Quantum Max Cut on a graph with 9 vertices and 15 edges

On 9 qubits, hᵢⱼ = (1 − SWAPᵢⱼ)/2 projects on a singlet. Bound the top eigenvalue λ of Σ hᵢⱼ over the 15 edges 1–2, 1–3, 1–8, 2–3, 2–6, 3–4, 4–5, 4–7, 4–9, 5–6, 5–8, 6–7, 6–9, 7–8, 8–9.

Bounds are rounded outwards (lower ones down, upper ones up). Percentages come from the printed bounds, and the share of λ that the matching achieves is rounded down.

Any state's score bounds λ from below. A maximum cut, {1,3,5,7,9} | {2,4,6,8}, misses 1–3, 2–6, and scores 13/2 as a product state. Singlets on the matching 1–3, 4–9, 5–8, 6–7 leave 1/4 on the other edges, and score 4 + 11/4 = 6.75.

From above, a star of d edges has Σh ≤ (d+1)/2, so the positive parts of 2⟨h⟩ − 1 form a fractional matching. Its dual, yᵢ + yⱼ ≥ 1 with y = 1/2 on every vertex, gives λ ≤ (15 + 4.5)/2 = 9.75.

Squares of Hermitian operators are nonnegative, and expand by h² = h and {hᵢⱼ, hᵢₖ} = (hᵢⱼ + hᵢₖ − hⱼₖ)/2. Images are under the 36 symmetries generated by (7 9), (1 2)(6 8), (5 7) and (2 3)(4 6).
  (5 − 2(h₁₈ + h₅₈ + h₇₈ + h₈₉))² = 25 − 10(h₁₈ + h₅₈ + h₇₈ + h₈₉) − 2(h₁₅ + h₁₇ + h₁₉ + h₅₇ + h₅₉ + h₇₉), weight 3, 3 images
  (3 − 2(h₁₂ + h₁₃ + h₂₃))² = 9 − 6(h₁₂ + h₁₃ + h₂₃), weight 5
The weighted sum is ≥ 0, with constant 3×3×25 + 5×9 = 270. Dropping non-edges, each coefficient of −h should reach 30:
  1–2, 1–3, 2–3: 5×6 = 30
  1–8, 2–6, 3–4: 3×10 = 30
  9 edges like 4–5: 3×10 = 30
So λ ≤ 270/30 = 9.

Diagonalization certifies 8.50482 ≤ λ ≤ 8.50483. Measured from the lower end, the stars are 15% off and these squares 5.8%. At level k of a hierarchy, a semidefinite program finds the best sum of squares of degree-k polynomials in Paulis or swaps:
  Pauli level 1 (7 moments): λ ≤ 12.3006, 45% off
  swap level 1 (39 moments): λ ≤ 8.6539, 1.8% off
  Pauli level 2 (39 moments): λ ≤ 8.5399, 0.41% off
  swap level 1 plus products of two edges (86 moments, 0.2 s): λ ≤ 8.50483, <0.001% off

Uncertified ⟨h⟩ at swap level 1 (in brackets, one of several top eigenstates, symmetrized), for one edge of each symmetry class: 0.50 (0.50) on 1–2, 0.54 (0.42) on 1–8, 0.62 (0.64) on 4–5.

Total spin 9/2 scores 0. For each lower total spin S, the top eigenvalue, and its bound from swap level 1 with ⟨hS²⟩ = S(S+1)⟨h⟩ imposed:
  S = 7/2, irrep [8,1], dimension 9 − 1 = 8: x/2 ≈ 3.323, where x² − 8x + 9 = 0; bound 3.323
  S = 5/2, irrep [7,2], dimension 36 − 9 = 27: x/2 ≈ 5.751, where x³ − 20x² + 112x − 164 = 0; bound 5.886
  S = 3/2, irrep [6,3], dimension 84 − 36 = 48: 7.595; bound 7.764
  S = 1/2, irrep [5,4], dimension 126 − 84 = 42: 8.505; bound 8.607
Only S = 1/2 has a bound reaching λ.

By the printed squares alone, the matching achieves 6.75/9 ≥ 75.0% of λ.